An exciton in a polarizable monolayer in a magnetic field

The Rytova–Keldysh attraction with screening length r₀ = 1 is v = ∫₀^∞ e^(−t) dt/√(r² + t²). In excitonic units the relative motion in the continuum plane has H = −½∇² + V, with V = −v + 0.125r² for equal masses and zero pseudomomentum in a field B = 1. Enclose E, the second level with angular momentum m = 2.

Bounds are rounded outwards (lower ones down, upper ones up), and coefficients so as to lower each tangent and raise the parabola. Gaps and percentages come from the printed numbers.

On radial functions, with measure r dr, H = −½(d²/dr² + (1/r)d/dr) + 2/r² + V. Near 0, v ≈ ln(1.123/r) + r, and far out v ≈ 1/r − 1/r³. Since V ≥ −1/r, the Coulomb level with one node, n = 7/2, gives E ≥ −1²/(2·3.5²) = −2/49. V is convex in 1/r, so it lies above its tangent at r = 2.6, 2.49 − 5.195/r. Hence E ≥ 2.49 − 5.195²/(2·3.5²) ≥ 1.388. V is concave in r², so it lies below the parabola −0.448 + 0.1404r² that touches at r = 3. Its frequency is ω = √0.2808, so E ≤ −0.448 + 5ω ≤ 2.202.

Some values, each from the unrounded v:
r | r·v | V | tangent | parabola
0.09 | 0.235 | −2.61 | −55.2 | −0.447
0.3 | 0.470 | −1.55 | −14.8 | −0.435
0.7 | 0.673 | −0.901 | −4.93 | −0.379
1 | 0.755 | −0.630 | −2.71 | −0.308
2 | 0.881 | 0.0594 | −0.108 | 0.114
3 | 0.930 | 0.815 | 0.758 | 0.816
4 | 0.955 | 1.76 | 1.19 | 1.80
7 | 0.982 | 5.98 | 1.75 | 6.43
10 | 0.991 | 12.4 | 1.97 | 13.6

Temple's E ≥ ⟨H⟩ − variance/(ρ − ⟨H⟩) needs a floor ρ under all but two levels of m = 2. The tangent at r = 2.9, with n = 9/2, gives 3.118 − 6.922²/(2·4.5²) ≥ 1.934, which is below E. Counting nodes in a staircase below V gives ρ = 3.1.

Lehmann's and Ritz's bounds from r² (1 + αr)exp(−αr), with a geometric sequence of α chosen afresh in each row. The moments (uncertified) are Ritz's, and the variance is that of the mixture with the highest Temple bound. Gaps are relative to the last ⟨v⟩.
functions | first α | ratio | ⟨r⟩ | ⟨v⟩ | variance | lower | upper | gap/⟨v⟩ | seconds, given the α
2 | 1.4 | 1.3 | 3.26 | 0.371 | 0.63 | 1.50 | 2.39 | 2.3 | 0.01
3 | 1.7 | 1.2 | 3.09 | 0.373 | 0.22 | 1.96 | 2.23 | 0.70 | 0.01
4 | 2 | 1.2 | 2.87 | 0.389 | 0.098 | 2.058 | 2.150 | 0.24 | 0.01
6 | 1 | 1.3 | 2.80 | 0.393 | 0.063 | 2.080 | 2.134 | 0.14 | 0.02
9 | 1 | 1.2 | 2.85 | 0.385 | 0.016 | 2.1155 | 2.1225 | 0.018 | 0.03
13 | 1 | 1.2 | 2.84 | 0.385 | 8.8e-4 | 2.12052 | 2.12098 | 0.0012 | 0.04
18 | 0.7 | 1.2 | 2.84 | 0.385 | 1.1e-4 | 2.120867 | 2.120946 | 2.1e-4 | 0.05

So 2.120867 ≤ E ≤ 2.120946. Half of the variance comes from r < 5.2 with two functions, and from r < 3.7 with 18. Relative to ⟨v⟩, the earlier lower bounds fall short of the best upper one by 561% (Coulomb) and 190% (tangent).

Some low levels:
m, level | tangent | parabola | lower | upper
0, 1 | −0.671 | −0.139 | −0.36150 | −0.36146
1, 1 | 0.223 | 0.5418 | 0.46244 | 0.46245
0, 2 | 0.223 | 1.121 | 0.92686 | 0.92698
2, 1 | 0.835 | 1.121 | 1.07693 | 1.07696
1, 2 | 0.835 | 1.669 | 1.55007 | 1.55024
0, 3 | 0.835 | 2.202 | 2.01941 | 2.02031
So 2p lies at least 0.464 below 2s.